Weighted clusters for the mixed-spin (1, 1/2) XY model on a planar tiling (4³; 4⁶), J = (0.2, 1, −0.4), Δ = 0

Spins 1 (A and C sites) and 1/2 (B and D sites) sit on an infinite planar tiling with the polygons (4³; 4⁶) around its vertices. Its 2D cell has twelve sites (A1 to A3, B, C1 to C6, D1, D2), and B(1,−1) is B shifted by (1,−1) cells. Each cell's 24 bonds form three symmetry classes:
class 1, J₁ = 0.2: A1–B, A1–B(1,−1), A2–B, A2–B(0,−1), A3–B, A3–B(1,0) (making a connected net)
class 2, J₂ = 1: A1–C1, A1–C2, A1–C3, A1–C6, A2–C2, A2–C3(−1,0), A2–C4(−1,0), A2–C5, A3–C1(0,1), A3–C4, A3–C5(0,1), A3–C6 (making a connected net)
class 3, J₃ = −0.4: C1–D1, C2–D1, C3–D2, C4–D2, C5–D1, C6–D2 (making three-arm stars)
H = Σ J (SˣᵢSˣⱼ + SʸᵢSʸⱼ + Δ SᶻᵢSᶻⱼ) counts each bond once, with Δ = 0 and ħ = 1. Bound the ground-state energy per site, e.

Bounds are rounded outwards (lower ones down, upper ones up), and the levels in the term-by-term sum down. Unless stated otherwise, gaps and percentages come from the printed numbers.

Let t₁, t₂, t₃ be the means of ⟨SˣSˣ + SʸSʸ⟩ over each class and z₁, z₂, z₃ those of ⟨SᶻSᶻ⟩ over each class. Then e = 0.1 t₁ + t₂ − 0.2 t₃. One bond splits by its total Sᶻ, with levels ±√0.02, 0 in class 1; ±√2, 0, −1, 1, 0 in class 2; ±√0.08, 0 in class 3. Term by term, e ≥ −(1/2) × 0.1415 − 1.4143 − (1/2) × 0.2829 = −1.6265.

Any state bounds e from above. These repeat a unit along the given cell vectors, perhaps with commuting or disjoint gates on top, so that interval arithmetic can evaluate them on the infinite lattice.
optimized unit | repeated by | e ≤
twelve unentangled spins | (1,0) (0,1) | −1.15 + 10⁻⁶
twelve spins with 24 commuting gates exp(−iθSᶻSᶻ), one a bond, in local axes | (1,0) (0,1) | −1.1995
one 10-site and two 1-site clusters | (1,0) (0,1) | −1.1916
one 11-site, one 10-site and three 1-site clusters joined by five 3-site gates | (1,0) (1,−2) | −1.2052

For Anderson's cluster bound, spread one cell's total couplings, 1.2 for t₁, 12 for t₂, −2.4 for t₃, 0 for z₁, 0 for z₂ and 0 for z₃, over the matching terms in a cluster, to make an operator W. Averaged over its symmetry copies, ⟨W⟩ = 12e in the ground state, so e ≥ λ/12 for its lowest eigenvalue λ. The weights can be tuned, and other terms added with weights that cancel over equivalent places, since neither changes that average. These are five of 25 clusters tried with tuned weights, each the best trade-off of bound and simplicity in its size range, except IV, picked as a weaker contrast:
I, C1 with its three neighbours and one further site: C1, D1, A1, A3(0,−1), B(1,−1)
II, a class-2 bond with four of its seven neighbours: A1, C1, C2, D1, C3, B(1,−1)
III, A1 with its six neighbours and two further sites: A1, B, B(1,−1), C1, C2, C3, C6, D1, D2
IV, C1 with its three neighbours and five further sites: C1, D1, A1, A3(0,−1), B(1,−1), C2, C5, B, B(0,−1)
V, a square with six of its seven neighbours: A1, C1, D1, C2, A2, A3(0,−1), B, B(1,−1), C3, C6

The table has certified lower bounds on e, with the number of free weights in brackets. The gap is from a row's best bound to the best trial state's energy, relative to that energy's magnitude, 1.2052.
cluster | sites | bonds by class | equal weights | tuned weights | added one- and two-site terms | added three-site terms | gap | seconds
I | 5 | 2+2+1 | −1.3470 | none free | none free | none free | 12% | 0.1
II | 6 | 1+3+2 | −1.2991 | −1.2983 (6) | −1.2973 (12) | −1.2973 (30) | 7.6% | 0.7
III | 9 | 2+4+4 | −1.2584 | none free | none free | none free | 4.4% | 0.3
IV | 9 | 4+4+3 | −1.3010 | −1.2868 (6) | −1.2767 (21) | −1.2765 (84) | 5.9% | 11
V | 10 | 4+6+2 | −1.2654 | −1.2441 (6) | −1.2408 (22) | not run | 3.0% | 12
On V, tuned weights close 35% of the gap from −1.2654 and added one- and two-site terms 5.5%.

Number the sites of V from 1 to 10. Each row's terms share its weight evenly.
for | terms | equal weight | mean in a ground state of that W | tuned weight
t₁ | 1–7, 1–8 | 0.6 | −0.486 | 2.1
t₁ | 5–7, 6–8 | 0.6 | −0.527 | −0.9
t₂ | 1–2, 1–4 | 4 | −1.017 | 8.1
t₂ | 1–9, 1–10 | 4 | −1.114 | 2.4
t₂ | 2–6, 4–5 | 4 | −1.192 | 1.5
t₃ | 2–3, 3–4 | −2.4 | 0.535 | −2.4
z₁ | 1–7, 1–8 | 0 | −0.013 | −0.7
z₁ | 5–7, 6–8 | 0 | −0.055 | 0.7
z₂ | 1–2, 1–4 | 0 | −0.087 | −2.4
z₂ | 1–9, 1–10 | 0 | −0.129 | 2.1
z₂ | 2–6, 4–5 | 0 | −0.221 | 0.3
z₃ | 2–3, 3–4 | 0 | −0.059 | 0
Equal weights let t₂ be −1.192 on 2–6 but −1.017 on the equivalent 1–2. Tuning gives these two terms the weights 0.75 and 4.1, and both means become −1.083 in a mixture of the tuned W's lowest states. For total Sᶻ = 1/2, 3/2, 5/2, 7/2, 9/2, W's lowest levels are −14.9286, −14.7728, −14.4395, −13.8801, −12.9963, and no other sector goes below the least of them. With these rounded weights, interval Cholesky factorization proves W ≥ −14.9287, so e ≥ −1.2441.

That optimum still tells apart operators that the lattice makes equivalent. Added terms equalize the sets (a), (b) and (c) in turn, each the best of up to four tried, using three of the 16 further free weights.
set | added terms | mean just before its turn | weight
(a) | (Sᶻ₁)² | 0.497 | 0.3
(a) | (Sᶻ₅)², (Sᶻ₆)² | 0.444 | −0.3
(b) | SˣSˣ + SʸSʸ on 2–8, 4–7 | 0.507 | −0.4
(b) | SˣSˣ + SʸSʸ on 7–10, 8–9 | 0.543 | 0.4
(c) | Sᶻ₂Sᶻ₇, Sᶻ₄Sᶻ₈ | −0.023 | 0.3
(c) | Sᶻ₇Sᶻ₉, Sᶻ₈Sᶻ₁₀ | −0.054 | −0.3
The twelve earlier weights are now 2.6, −1.4, 7.5, 2.3, 2.2, −2.4, −1.1, 1.1, −1.8, 2.3, −0.5, 0. With this rounding, W ≥ −14.9093, so e ≥ −1.2425, a gain of 0.0016. With unrounded weights, the three steps bring 42%, 33% and 25% of the gain. The table's −1.2408 comes from a separate certificate, with all 22 free weights tuned to seven decimals.

The best lower bound is the table's entry for V with added one- and two-site terms, whose certificate isn't printed. So −1.2408 ≤ e ≤ −1.2052, which is 0.0552 to 0.0908 below the unentangled state's −1.15. Quantum Monte Carlo on 768 sites at temperature 1/20 gives an uncertified −1.2126 ± 0.0004, 79% of the way from the lower bound to the upper.
uncertified mean | optimum of cluster V | best trial state | difference × coefficient in e
t₁ | −0.5052 | −0.4748 | 0.0030
t₂ | −1.0809 | −1.0557 | 0.0252
t₃ | 0.5466 | 0.5105 | 0.0072
z₁ | −0.0180 | 0.0000 | 0.0000
z₂ | −0.1041 | −0.0937 | 0.0000
z₃ | −0.0564 | −0.0216 | 0.0000
The last column adds up to 0.0354, which differs from cluster V's gap of 0.0356 owing to rounding.

Reusing cluster III, without added terms, at other values of Δ gives these bounds, beside some of its uncertified means:
Δ | e ≥ | z₁ | z₂ | z₃
−0.6 | −1.2040 | −0.03 | −0.09 | −0.08
−0.4 | −1.2203 | −0.02 | −0.10 | −0.07
−0.2 | −1.2385 | −0.02 | −0.11 | −0.07
0.2 | −1.2801 | −0.01 | −0.12 | −0.06
0.4 | −1.3035 | −0.01 | −0.13 | −0.06
0.8 | −1.3559 | 0.01 | −0.15 | −0.05
Used as a trial state at another Δ, the original ground state has energy e + (0.1 z₁ + z₂ − 0.2 z₃)(Δ), which can't be below that row's bound. Since e ≤ −1.2052, Δ = 0.8 gives 0.1 z₁ + z₂ − 0.2 z₃ ≥ (−1.3559 + 1.2052)/0.8 ≥ −0.189 and Δ = −0.6 gives 0.1 z₁ + z₂ − 0.2 z₃ ≤ (−1.2040 + 1.2052)/(−0.6) ≤ −0.002.